Bazley against Temple for masses 1.2, 1 and 5 and charges −1, −1 and 10

In the 3D continuum (ħ = 1), three particles with masses 1.2, 1 and 5 and charges −1, −1 and 10 have
H = 5p₁²/12 + p₂²/2 + p₃²/10 + 1/r₁₂ − 10/r₁₃ − 10/r₂₃.
E is the bottom of the spectrum at zero total momentum.

Final and intermediate bounds are rounded outwards (lower ones down, upper ones up), with the masses around a fixed centre rounded up. Gaps come from the printed bounds.

1. Bazley's projection. Since p₃² = (p₁ + p₂)² = p₁²/10 − p₂²/9 + (10/9)(0.9p₁ + p₂)², the kinetic energy is at least that of masses 1.18 and 1.03 around a fixed centre. Without 1/r₁₂ the ground state is exp(−11.8r₁₃ − 10.3r₂₃), at −59 − 103/2 = −221/2, and the next level is 309/8 higher. That alone gives E ≥ −110.5. The bare ground state has ⟨r₁₂⟩ = 3/23.6 + 3/20.6 − (3·11.8² + 7·11.8·10.3 + 3·10.3²)/(2·22.1³) ≤ 0.1993, so by Cauchy–Schwarz 1/r₁₂ is at least 1/0.1993 times its projector. That lifts this one state and leaves the next level where it is.
E ≥ −221/2 + min(1/0.1993, 309/8) ≥ −105.483. It also shows that H's second level is at least −71.875.

2. Unscreened exponents. For ψ = exp(−9.68r₁₃ − 8.33r₂₃),
Hψ/ψ = −13506937/150000 + 1/(375r₁₃) − 0.004/r₂₃ + 1/r₁₂ − 16.12688·cos θ, with θ the angle at 3.
1/r₁₃ has mean and standard deviation 9.68, and 1/r₂₃ has 8.33; cos θ has mean 0 and variance 1/3. These are independent. Particle 2's cloud has the potential 1/r − (8.33 + 1/r)e^(−16.66r), and ⟨1/r₁₂²⟩ = ∫k dk/((1 + k²/374.8096)(1 + k²/277.5556))².
⟨1/r₁₂⟩ = 9.68·8.33·(9.68² + 3·9.68·8.33 + 8.33²)/18.01³ ≈ 5.59021
⟨1/r₁₂²⟩ = 2·80.6344²·163.0913/24.3135² − 8·80.6344⁴·ln(9.68/8.33)/24.3135³ ≈ 53.3941, so Var(1/r₁₂) ≈ 22.144
⟨1/(r₁₂r₁₃)⟩ = 9.68²·8.33·26.34/18.01² ≈ 63.3846, so their covariance is about 9.2714
⟨1/(r₁₂r₂₃)⟩ = 8.33²·9.68·27.69/18.01² ≈ 57.3404, so their covariance is about 10.774
⟨cos θ/r₁₂⟩ = 80.6344²/18.01³ ≈ 1.1130
H's mean is −13506937/150000 + (1/375)·9.68 − 0.004·8.33 + 5.59021, between −84.464 and −84.463, so E ≤ −84.463. Its variance, about ((1/375)·9.68)² + (0.004·8.33)² + 16.12688²/3 + 22.144 + (2/375)·9.2714 − 0.008·10.774 − 32.25376·1.1130, is at most 72.91.
Temple's inequality, mean − variance/(second level − mean), gives E ≥ −84.464 − 72.91/(84.463 − 71.875) ≥ −90.257.

3. Screened exponents. For ψ = exp(−9.4r₁₃ − 8r₂₃),
Hψ/ψ = −126079/1500 − 43/(150r₁₃) − 0.4/r₂₃ + 1/r₁₂ − 15.04·cos θ.
1/r₁₃ has mean and standard deviation 9.4, and 1/r₂₃ has 8.
⟨1/r₁₂⟩ = 9.4·8·(9.4² + 3·9.4·8 + 8²)/17.4³ ≈ 5.395304
⟨1/r₁₂²⟩ = 2·75.2²·152.36/24.36² − 8·75.2⁴·ln(9.4/8)/24.36³ ≈ 49.74423, so Var(1/r₁₂) ≈ 20.6349
⟨1/(r₁₂r₁₃)⟩ = 9.4²·8·25.4/17.4² ≈ 59.30358, so their covariance is about 8.58772
⟨1/(r₁₂r₂₃)⟩ = 8²·9.4·26.8/17.4² ≈ 53.25301, so their covariance is about 10.0906
⟨cos θ/r₁₂⟩ = 75.2²/17.4³ ≈ 1.07347
H's mean is −126079/1500 − (43/150)·9.4 − 0.4·8 + 5.395304, between −84.553 and −84.552, so E ≤ −84.552. Its variance, about ((43/150)·9.4)² + (0.4·8)² + 15.04²/3 + 20.6349 − (43/75)·8.58772 − 0.8·10.0906 − 30.08·1.07347, is at most 68.26.
Temple's inequality gives E ≥ −84.553 − 68.26/(84.552 − 71.875) ≥ −89.938.

4. Retuned exponents, aimed at Temple's bound. For ψ = exp(−9.5r₁₃ − 8.1r₂₃),
Hψ/ψ = −515971/6000 − 11/(60r₁₃) − 0.28/r₂₃ + 1/r₁₂ − 15.39·cos θ.
1/r₁₃ has mean and standard deviation 9.5, and 1/r₂₃ has 8.1.
⟨1/r₁₂⟩ = 9.5·8.1·(9.5² + 3·9.5·8.1 + 8.1²)/17.6³ ≈ 5.45828
⟨1/r₁₂²⟩ = 2·76.95²·155.86/24.64² − 8·76.95⁴·ln(9.5/8.1)/24.64³ ≈ 50.9108, so Var(1/r₁₂) ≈ 21.118
⟨1/(r₁₂r₁₃)⟩ = 9.5²·8.1·25.7/17.6² ≈ 60.6513, so their covariance is about 8.7976
⟨1/(r₁₂r₂₃)⟩ = 8.1²·9.5·27.1/17.6² ≈ 54.5303, so their covariance is about 10.318
⟨cos θ/r₁₂⟩ = 76.95²/17.6³ ≈ 1.0861
H's mean is −515971/6000 − (11/60)·9.5 − 0.28·8.1 + 5.45828, between −84.547 and −84.546, so E ≤ −84.546. Its variance, about ((11/60)·9.5)² + (0.28·8.1)² + 15.39²/3 + 21.118 − (11/30)·8.7976 − 0.56·10.318 − 30.78·1.0861, is at most 65.82.
Temple's inequality gives E ≥ −84.547 − 65.82/(84.546 − 71.875) ≥ −89.742.

Result: −89.742 ≤ E ≤ −84.552. Relative to the trial state's total binding, 84.552, the gaps are 30.7% (no repulsion), 24.8% (Bazley), 6.7% (Temple, unscreened exponents), 6.4% (Temple, screened exponents) and 6.1% (Temple, retuned exponents). A large basis gives −84.946 (uncertified), 4.796 above the lower bound and 0.394 below the upper. By Eckart's inequality, the ground state's weight in exp(−9.4r₁₃ − 8r₂₃) is at least (84.552 − 71.875)/(89.742 − 71.875) ≥ 0.70.

Second case. Three particles with masses 1.2, 1 and 5 and charges −3/4, −1 and 10 have
H = 5p₁²/12 + p₂²/2 + p₃²/10 + 3/(4r₁₂) − 15/(2r₁₃) − 10/r₂₃.

1. Bazley's projection. Since p₃² = (p₁ + p₂)² = −p₁²/8 + p₂²/9 + (8/9)((9/8)p₁ + p₂)², the kinetic energy is at least that of masses 1.24 and 0.979 around a fixed centre. Without 3/(4r₁₂) the ground state is exp(−9.3r₁₃ − 9.79r₂₃), at −279/8 − 48.95 = −83.825, and the next level is 837/32 higher. That alone gives E ≥ −83.825. The bare ground state has ⟨r₁₂⟩ = 3/18.6 + 3/19.58 − (3·9.3² + 7·9.3·9.79 + 3·9.79²)/(2·19.09³) ≤ 0.2294, so by Cauchy–Schwarz 3/(4r₁₂) is at least (3/4)/0.2294 times its projector.
E ≥ −83.825 + min((3/4)/0.2294, 837/32) ≥ −80.556. It also shows that H's second level is at least −57.669.

2. Unscreened exponents. For ψ = exp(−7.26r₁₃ − 8.33r₂₃),
Hψ/ψ = −68.8656 + 0.002/r₁₃ − 0.004/r₂₃ + 3/(4r₁₂) − 12.09516·cos θ, with θ the angle at 3.
1/r₁₃ has mean and standard deviation 7.26, and 1/r₂₃ has 8.33; cos θ has mean 0 and variance 1/3. These are independent. Particle 2's cloud has the potential 1/r − (8.33 + 1/r)e^(−16.66r), and ⟨1/r₁₂²⟩ = ∫k dk/((1 + k²/210.8304)(1 + k²/277.5556))².
⟨1/r₁₂⟩ = 7.26·8.33·(7.26² + 3·7.26·8.33 + 8.33²)/15.59³ ≈ 4.844357
⟨1/r₁₂²⟩ = 2·60.4758²·122.0965/16.6813² − 8·60.4758⁴·ln(8.33/7.26)/16.6813³ ≈ 40.08945, so Var(1/r₁₂) ≈ 16.622
⟨1/(r₁₂r₁₃)⟩ = 7.26²·8.33·23.92/15.59² ≈ 43.21029, so their covariance is about 8.0403
⟨1/(r₁₂r₂₃)⟩ = 8.33²·7.26·22.85/15.59² ≈ 47.36097, so their covariance is about 7.0075
⟨cos θ/r₁₂⟩ = 60.4758²/15.59³ ≈ 0.96522
H's mean is −68.8656 + 0.002·7.26 − 0.004·8.33 + (3/4)·4.844357, between −65.252 and −65.251, so E ≤ −65.251. Its variance, about (0.002·7.26)² + (0.004·8.33)² + 12.09516²/3 + (9/16)·16.622 + 0.003·8.0403 − 0.006·7.0075 − 18.14274·0.96522, is at most 40.59.
Temple's inequality, mean − variance/(second level − mean), gives E ≥ −65.252 − 40.59/(65.251 − 57.669) ≥ −70.606.

3. Screened exponents. For ψ = exp(−7r₁₃ − 8.2r₂₃),
Hψ/ψ = −98491/1500 − 4/(15r₁₃) − 0.16/r₂₃ + 3/(4r₁₂) − 11.48·cos θ.
1/r₁₃ has mean and standard deviation 7, and 1/r₂₃ has 8.2.
⟨1/r₁₂⟩ = 7·8.2·(7² + 3·7·8.2 + 8.2²)/15.2³ ≈ 4.71451
⟨1/r₁₂²⟩ = 2·57.4²·116.24/18.24² − 8·57.4⁴·ln(8.2/7)/18.24³ ≈ 37.9807, so Var(1/r₁₂) ≈ 15.754
⟨1/(r₁₂r₁₃)⟩ = 7²·8.2·23.4/15.2² ≈ 40.6948, so their covariance is about 7.6932
⟨1/(r₁₂r₂₃)⟩ = 8.2²·7·22.2/15.2² ≈ 45.2264, so their covariance is about 6.5674
⟨cos θ/r₁₂⟩ = 57.4²/15.2³ ≈ 0.93819
H's mean is −98491/1500 − (4/15)·7 − 0.16·8.2 + (3/4)·4.71451, between −65.304 and −65.303, so E ≤ −65.303. Its variance, about ((4/15)·7)² + (0.16·8.2)² + 11.48²/3 + (9/16)·15.754 − 0.4·7.6932 − 0.24·6.5674 − 17.22·0.93819, is at most 37.19.
Temple's inequality gives E ≥ −65.304 − 37.19/(65.303 − 57.669) ≥ −70.176.

Result: −70.176 ≤ E ≤ −65.303. Relative to the trial state's total binding, 65.303, the gaps are 28.4% (no repulsion), 23.4% (Bazley), 8.1% (Temple, unscreened exponents) and 7.5% (Temple, screened exponents). A large basis gives −65.607 (uncertified). By Eckart's inequality, the ground state's weight in exp(−7r₁₃ − 8.2r₂₃) is at least (65.303 − 57.669)/(70.176 − 57.669) ≥ 0.61.